The equation of state of the Hubbard model on a chain with triangles and five sites per cell

Spin-½ electrons move on an infinite one-dimensional lattice with sites A, B, C, D and E in each cell. Each cell's bonds, with the far end's cell offset in brackets, are of four types:
  α: A–B
  β: B–D
  γ: C–D, D–E, C–D(1), E–D(1)
  δ: C–E
Coordination numbers are 1 for A, 2 for B, 3 for C and E, and 5 for D.

  H = −Σ_bonds t T_ij + Σ_sites U d_i,

with T_ij = Σ_σ (c†_iσ c_jσ + h.c.), n_i = n_i↑ + n_i↓ and d_i = n_i↑ n_i↓. Here t = 1 and U = 8. Let e(n) be the ground-state energy per site at n electrons per site. What do bounds on it prove about the chemical potential, the charge gap at n = 4/5 and phase separation?

Bounds are rounded outwards (lower ones down, upper ones up), and the lines' intercepts down. Percentages come from the printed numbers.

Lower bounds come from Anderson's argument. In a symmetry-averaged state equivalent terms have equal means, so one cell of H − μ Σ n_i has the same mean as any cluster operator h with the same total coefficient for each type of term. That mean is at least the lowest level of h over all particle numbers, or the sum of these if several clusters share h. The equivalent sites are C ~ E. The coefficients are optimized on the sites A0 B0 C0 D0 (I) and C0 D0 E0 D1 (II), and then on C0 D0 E0 A1 B1 C1 D1 E1, there with T_ij and S_i·S_j allowed on further pairs (S_i the spin at i), in 8 s a point. Sites are named by position, so B1 is site B of cell 1. Upper bounds are from matrix-product states of bond dimension up to 56. The gap between the two is given relative to the energy that the upper bound gains over uncorrelated sites, filled at random so as to minimize just the on-site terms.

At n = 4/5, with sites numbered from 1 as listed, the coefficients on four sites, at μ = 1.39, round to
  h on I = −T_12 − T_24 − 0.19 T_34 + 8 d_1 + 8 d_2 + 0.58 d_3 + 3 d_4 − 1.39 n_1 − 1.39 n_2 − 0.08 n_3 − 0.44 n_4.
  h on II = −3.81(T_12 + T_14 + T_23 + T_34)/4 − T_13 + 15.42(d_1 + d_3)/2 + 5(d_2 + d_4)/2 − 2.7(n_1 + n_3)/2 − 0.95(n_2 + n_4)/2.
With 0, 1, 2, … electrons the lowest levels are about 0.00, −2.64, −4.05, −4.267, −4.269, −3.71, −0.96, 5.27, 12.98 on I; 0.00, −3.54, −6.04, −6.191, −5.35, −3.49, −0.48, 5.76, 13.12 on II. The proved minima give e ≥ [−4.2694 − 6.1910 + 1.39 × 4]/5 ≥ −0.981. A separate certificate, not shown, has less rounded coefficients, and its own minima over all particle numbers give −0.980.

The table's other lower bounds, including all those on 8 sites, come from separate certificates that are not shown. Unless stated otherwise, what follows uses the better lower bound in each row. Each certificate holds at every density, as a line of slope μ below e(n).
n | lower bound, 4 sites | lower bound, 8 sites | upper bound | uncorrelated sites | gap | the better bound's line
1/5 | −0.652 | −0.637 | −0.587 | 0 | 8.5% | −0.086 − 2.759n
2/5 | −1.079 | −0.886 | −0.854 | 0 | 3.7% | −0.54 − 0.865n
3/5 | −1.147 | −0.986 | −0.934 | 0 | 5.6% | −1.071 + 0.141n
4/5 | −0.980 | −0.876 | −0.833 | 0 | 5.2% | −1.652 + 0.97n
1 | −0.514 | −0.379 | −0.360 | 0 | 5.3% | −4.088 + 3.709n
6/5 | 0.737 | 0.865 | 0.909 | 1.600 | 6.4% | −7.667 + 7.11n
7/5 | 2.289 | 2.387 | 2.425 | 3.200 | 4.9% | −9.264 + 8.322n
8/5 | 3.994 | 4.129 | 4.168 | 4.800 | 6.2% | −9.958 + 8.804n
9/5 | 5.907 | 5.930 | 5.968 | 6.400 | 8.8% | −11.932 + 9.923n
Exactly, e(0) = 0 and e(2) = 8.

Since e is convex, its slopes on either side of n lie between those of any chords to a lower and a higher density. The best chords give:
  n = 1/5: μ ≥ (−0.637 − 0)/0.2 ≥ −3.19 and μ ≤ (−0.854 + 0.637)/0.2 ≤ −1.08
  n = 2/5: μ ≥ (−0.886 + 0.587)/0.2 ≥ −1.50 and μ ≤ (−0.934 + 0.886)/0.2 ≤ −0.24
  n = 3/5: μ ≥ (−0.986 + 0.854)/0.2 ≥ −0.66 and μ ≤ (−0.833 + 0.986)/0.2 ≤ 0.77
  n = 4/5: μ ≥ (−0.876 + 0.934)/0.2 ≥ 0.29 and μ ≤ (−0.360 + 0.876)/0.2 ≤ 2.58
  n = 1: μ ≥ (−0.379 + 0.833)/0.2 ≥ 2.27 and μ ≤ (0.909 + 0.379)/0.2 ≤ 6.44
  n = 6/5: μ ≥ (0.865 + 0.360)/0.2 ≥ 6.12 and μ ≤ (2.425 − 0.865)/0.2 ≤ 7.80
  n = 7/5: μ ≥ (2.387 − 0.909)/0.2 ≥ 7.39 and μ ≤ (4.168 − 2.387)/0.2 ≤ 8.91
  n = 8/5: μ ≥ (4.129 − 2.425)/0.2 ≥ 8.52 and μ ≤ (5.968 − 4.129)/0.2 ≤ 9.20
  n = 9/5: μ ≥ (5.930 − 4.168)/0.2 ≥ 8.81 and μ ≤ (8 − 5.930)/0.2 ≤ 10.35
The charge gap at n = 4/5, the jump of the slope, is at most 2.58 − 0.29 = 2.29. Chords cannot show that it is positive.

If two densities coexist, e is linear between them. That rules out these pairs, and any that enclose them:
  0 and 2/5: mixed with weights 1/2 and 1/2, they have energy at least −0.443, but e(1/5) ≤ −0.587;
  1/5 and 3/5: mixed with weights 1/2 and 1/2, they have energy at least −0.812, but e(2/5) ≤ −0.854;
  2/5 and 4/5: mixed with weights 1/2 and 1/2, they have energy at least −0.881, but e(3/5) ≤ −0.934;
  3/5 and 1: mixed with weights 1/2 and 1/2, they have energy at least −0.683, but e(4/5) ≤ −0.833;
  4/5 and 6/5: mixed with weights 1/2 and 1/2, they have energy at least −0.006, but e(1) ≤ −0.360;
  1 and 7/5: mixed with weights 1/2 and 1/2, they have energy at least 1.004, but e(6/5) ≤ 0.909;
  6/5 and 8/5: mixed with weights 1/2 and 1/2, they have energy at least 2.497, but e(7/5) ≤ 2.425;
  8/5 and 2: mixed with weights 1/2 and 1/2, they have energy at least 6.064, but e(9/5) ≤ 5.968.

At a given μ the density minimizes e − μn. A line a + sn and a trial value Φ of e − μn then require a + (s − μ)n ≤ Φ.
  At μ = 0 the state with n = 3/5 reaches −0.934, so n ≥ (−0.934 + 0.540)/(−0.865) ≥ 0.45 and n ≤ (−0.934 + 1.652)/0.97 ≤ 0.75.
  At μ = 2.5 the state with n = 1 reaches −2.860, so n ≥ (−2.860 + 1.652)/(0.97 − 2.5) ≥ 0.78 and n ≤ (−2.860 + 4.088)/(3.709 − 2.5) ≤ 1.02.
  At μ = 5 the state with n = 1 reaches −5.360, so n ≥ (−5.360 + 4.088)/(3.709 − 5) ≥ 0.98 and n ≤ (−5.360 + 7.667)/(7.11 − 5) ≤ 1.10.
  At μ = 7.5 the state with n = 6/5 reaches −8.091, so n ≥ (−8.091 + 7.667)/(7.11 − 7.5) ≥ 1.08 and n ≤ (−8.091 + 9.264)/(8.322 − 7.5) ≤ 1.43.